Rydberg blockade on a 13-site fragment of the simple cubic lattice, at detuning Δ = 1.5

Among 13 atoms, the blockaded pairs are 1–2, 1–4, 2–3, 2–5, 3–8, 4–5, 4–7, 5–8, 6–7, 6–9, 6–11, 7–8, 7–10, 9–10, 9–12, 10–13, 11–12, 12–13. No such pair may be doubly excited. In units of half the Rabi frequency, H = −Σ σˣᵢ − Δk on the allowed configurations, where k counts excited atoms and Δ = 1.5. Bound the lowest energy E₀.

Bounds, including those on Hψ/ψ, ⟨k⟩ and the cliques' levels, are rounded outwards (lower ones down, upper ones up). Widths come from the printed bounds.

Keeping the blockade only inside the cliques {1,4}, {2,5}, {3,8}, {6,11}, {7}, {9,12}, {10,13} enlarges the space, which can only lower the energy. Each clique is then a superatom whose drive grows as √size, with lowest level −(1.5 + √(2.25 + 4×2))/2 > −2.351 and −(1.5 + √(2.25 + 4×1))/2 = −2, so E₀ ≥ −6×2.351 − 2 = −16.106.

Off-diagonal elements are ≤ 0, so E₀ ≥ min Hψ/ψ for any ψ > 0 (Barta). The N(k) configurations with k excitations leave at most F(k) atoms free to be excited. Take ψ = 1.24ᵏ. Then Hψ/ψ (last column) is lowest for an excited set that leaves the most free:
k | N | such a set | its free atoms | F | −k/1.24 − 1.5k − 1.24F ≥
0 | 1 | {} | {1…13} | 13 | −16.12
1 | 13 | {1} | {3,5…13} | 10 | −14.71
2 | 60 | {1,3} | {5,6,7,9…13} | 8 | −14.54
3 | 122 | {1,3,5} | {6,7,9…13} | 7 | −15.6
4 | 114 | {1,3,5,7} | {9,11,12,13} | 4 | −14.19
5 | 49 | {1,3,5,7,9} | {11,13} | 2 | −14.02
6 | 10 | {1,3,5,7,9,11} | {13} | 1 | −15.08
7 | 1 | {1,3,5,7,9,11,13} | {} | 0 | −16.15
So this ψ gives E₀ ≥ −16.15. From above, ψ = 2.6ᵏ weights the rows by N×6.76ᵏ ≈ 1, 87.9, 2742, 37,688, 238,063, 691,719, 954,290, 645,100. The unrounded weights give ⟨k⟩ ≥ 5.748, so E₀ ≤ −(1.5 + 2/2.6)⟨k⟩ ≤ −13.04.

Now let ψ be any function of k. Barta gives E₀ ≥ −14.61 if every ratio r(k) = ψ(k+1)/ψ(k) has F(k)r(k) ≤ 14.61 − 1.5k − k/r(k−1). Rounding each down:
  r(0) = 14.61/13 → 1.123
  r(1) = (14.61 − 1.5 − 1/1.123)/10 → 1.221
  r(2) = (14.61 − 3 − 2/1.221)/8 → 1.246
  r(3) = (14.61 − 4.5 − 3/1.246)/7 → 1.1
  r(4) = (14.61 − 6 − 4/1.1)/4 → 1.243
  r(5) = (14.61 − 7.5 − 5/1.243)/2 → 1.543
  r(6) = (14.61 − 9 − 6/1.543)/1 → 1.721
and finally 14.61 − 10.5 − 7/1.721 ≈ 0.043 ≥ 0. This is a tridiagonal eigenproblem with squared off-diagonals (k+1)F(k) = 13, 20, 24, 28, 20, 12, 7. Rayleigh's upper bound replaces F(k) by its mean (k+1)N(k+1)/N(k), giving 13, 2²×60/13 ≈ 18.5, 3²×122/60 ≈ 18.3, 4²×114/122 ≈ 15.0, 5²×49/114 ≈ 10.7, 6²×10/49 ≈ 7.35, 7²×1/10 ≈ 4.90.

Or each excited atom brings its own factor:
atoms | neighbours | factor | true occupation ≈
1, 3, 11, 13 | 1: {2,4} | 1.41 | 0.80
2, 12 | 2: {1,3,5} | 0.93 | 0.001
4, 6, 8, 10 | 4: {1,5,7} | 0.93 | 0.001
5, 9 | 5: {2,4,8} | 1.41 | 0.79
7 | 7: {4,6,8,10} | 1.41 | 0.79
Of the 370 configurations, none is worse than the first of these three:
  {1,3,5,7,9,11,13} excited, none free: −10.5 − 7/1.41 ≥ −15.465
  {2,4,6,8,10,12} excited, none free: −9 − 6/0.93 ≥ −15.452
  none excited, all free: −7×1.41 − 6×0.93 ≥ −15.450
So E₀ ≥ −15.465, against −16.15 with one factor.

Barta's and Rayleigh's bounds, each optimized separately, with parameters counted after symmetry and widths relative to the 3.5121 that driving provably gains below −10.5:
  ψ(k), from the two tridiagonal eigenvalues (7 parameters): [−14.6046, −13.0930], 43%
  a factor per excited atom (5 parameters): [−15.4579, −14.0113], 41%
  × a function of k (11 parameters): [−14.3591, −14.0115], 9.9%
  × a factor per free atom (16 parameters, 0.1 s): [−14.0349, −14.0120], 0.65%
  × second-neighbour pair factors (22 parameters): [−14.0177, −14.0121], 0.16%
  eigenvector (all 370 configurations): [−14.0122, −14.0121]

Elsewhere ψ(k) gives [−2.83, −2.72] at Δ = −4, [−8.73, −7.30] at Δ = 0, [−17.21, −16.06] at Δ = 2 and [−140.35, −140.24] at Δ = 20. For large Δ the ends approach −7Δ − 7/Δ and −7Δ − 4.90/Δ.